Local energies for the spin-1/2 XXZ model on a strip of four triangles

The bonds ⟨ij⟩ are 1–2, 1–3, 2–3, 2–4, 3–4, 3–5, 4–5, 4–6, 5–6. H = Σ J [Δ SᵢᶻSⱼᶻ − SᵢˣSⱼˣ − SᵢʸSⱼʸ], in the sector whose total Sᶻ is N below its maximum. Enclose the lowest eigenvalue E₀ for
  (a) N = 3; J = 4; Δ = 1
  (b) N = 3; J = 4; Δ = 3

Bounds are rounded outwards (lower ones down, upper ones up). Percentages come from the rounded numbers as printed.

(a) No off-diagonal element is positive, so by Perron–Frobenius some ground state is nonnegative and has every symmetry. Up to the site permutation (1 6)(2 5)(3 4), and flipping all spins, the amplitudes (with their weights) are ψ₁ on ↓↓↓↑↑↑ (2), ψ₂ on ↓↓↑↓↑↑ (2), ψ₃ on ↓↓↑↑↓↑ (4), ψ₄ on ↓↓↑↑↑↓ (4), ψ₅ on ↓↑↓↑↓↑ (2), ψ₆ on ↓↑↓↑↑↓ (4), ψ₇ on ↓↑↑↓↓↑ (2). The weight w counts the configurations that share an amplitude. H is symmetric for the squared norm Σ wψ², and ⟨H⟩ = Σ wψ(Hψ)/Σ wψ². On the amplitudes, H acts as
  (Hψ)₁ = 3ψ₁ − 2ψ₂ − 4ψ₃
  (Hψ)₂ = −2ψ₁ − ψ₂ − 4ψ₃ − 4ψ₄
  (Hψ)₃ = −2ψ₁ − 2ψ₂ − 3ψ₃ − 2ψ₄ − 2ψ₅ − 2ψ₆ − 2ψ₇
  (Hψ)₄ = −2ψ₂ − 2ψ₃ − ψ₄ − 4ψ₆ − 2ψ₇
  (Hψ)₅ = −4ψ₃ − ψ₅ − 4ψ₆ − 2ψ₇
  (Hψ)₆ = −2ψ₃ − 4ψ₄ − 2ψ₅ − 5ψ₆ − 2ψ₇
  (Hψ)₇ = −4ψ₃ − 4ψ₄ − 2ψ₅ − 4ψ₆ − 5ψ₇
The row sums are −3, −11, −15, −11, −11, −15, −19, so E₀ ≥ −19 (Gershgorin).

For any positive ψ, the lowest level is a weighted average of the entry-by-entry ratios Hψ/ψ, as the overlap of ψ with that nonnegative ground state shows. So the least ratio is a lower bound (Barta), while ⟨H⟩ is an upper bound. ψ = (1, 2, 3, 3, 3, 4, 5) gives Hψ = (−13, −28, −45, −39, −41, −54, −71), with ratios of about −13, −14, −15, −13, −13.67, −13.5, −14.2. The least gives E₀ ≥ −15, and ⟨H⟩ = (−26 − 112 − 540 − 468 − 246 − 864 − 710)/(2 + 8 + 36 + 36 + 18 + 64 + 50) = −1483/107 ≤ −13.8598.

ψ = (4, 8, 13, 11, 12, 15, 20) gives Hψ = (−56, −112, −179, −153, −164, −209, −280), with ratios of about −14, −14, −13.77, −13.91, −13.67, −13.93, −14. The least gives E₀ ≥ −14, and ⟨H⟩ = (−448 − 1792 − 9308 − 6732 − 3936 − 12540 − 11200)/(32 + 128 + 676 + 484 + 288 + 900 + 800) ≤ −13.8923.

ψ = (15, 30, 48, 41, 44, 56, 75) gives Hψ = (−207, −416, −666, −571, −610, −778, −1043), with ratios of about −13.8, −13.87, −13.875, −13.93, −13.86, −13.89, −13.91. The least gives E₀ ≥ −571/41 ≥ −13.9269, and ⟨H⟩ = (−6210 − 24960 − 127872 − 93644 − 53680 − 174272 − 156450)/(450 + 1800 + 9216 + 6724 + 3872 + 12544 + 11250) ≤ −13.8932.

Hence −13.9269 ≤ E₀ ≤ −13.8932, a gap of 0.38% of the trial energy's depth below the best unsymmetrized configuration (at −5). Numerically (uncertified) E₀ ≈ −13.8933, so the lower bound has over 99% of the slack.

(b) Now
  (Hψ)₁ = 9ψ₁ − 2ψ₂ − 4ψ₃
  (Hψ)₂ = −2ψ₁ − 3ψ₂ − 4ψ₃ − 4ψ₄
  (Hψ)₃ = −2ψ₁ − 2ψ₂ − 9ψ₃ − 2ψ₄ − 2ψ₅ − 2ψ₆ − 2ψ₇
  (Hψ)₄ = −2ψ₂ − 2ψ₃ − 3ψ₄ − 4ψ₆ − 2ψ₇
  (Hψ)₅ = −4ψ₃ − 3ψ₅ − 4ψ₆ − 2ψ₇
  (Hψ)₆ = −2ψ₃ − 4ψ₄ − 2ψ₅ − 11ψ₆ − 2ψ₇
  (Hψ)₇ = −4ψ₃ − 4ψ₄ − 2ψ₅ − 4ψ₆ − 15ψ₇
The row sums are 3, −13, −21, −13, −13, −21, −29, so E₀ ≥ −29.

ψ = (1, 2, 3, 2, 2, 3, 6) gives Hψ = (−7, −28, −59, −40, −42, −63, −126), with ratios of about −7, −14, −19.67, −20, −21, −21, −21. The least gives E₀ ≥ −21, and ⟨H⟩ = (−14 − 112 − 708 − 320 − 168 − 756 − 1512)/(2 + 8 + 36 + 16 + 8 + 36 + 72) = −1795/89 ≤ −20.1685.

ψ = (2, 4, 9, 6, 7, 10, 20) gives Hψ = (−26, −76, −179, −124, −137, −206, −414), with ratios of about −13, −19, −19.89, −20.67, −19.57, −20.6, −20.7. The least gives E₀ ≥ −207/10 = −20.7, and ⟨H⟩ = (−104 − 608 − 6444 − 2976 − 1918 − 8240 − 16560)/(8 + 32 + 324 + 144 + 98 + 400 + 800) ≤ −20.4042.

ψ = (6, 14, 32, 23, 25, 38, 77) gives Hψ = (−102, −274, −654, −467, −509, −778, −1577), with ratios of about −17, −19.57, −20.44, −20.30, −20.36, −20.47, −20.48. The least gives E₀ ≥ −1577/77 ≥ −20.4806, and ⟨H⟩ = (−1224 − 7672 − 83712 − 42964 − 25450 − 118256 − 242858)/(72 + 392 + 4096 + 2116 + 1250 + 5776 + 11858) ≤ −20.4278.

Hence −20.4806 ≤ E₀ ≤ −20.4278, a gap of 0.97% of the trial energy's depth below the best unsymmetrized configuration (at −15). Numerically E₀ ≈ −20.4302, so the lower bound has 95% of the slack.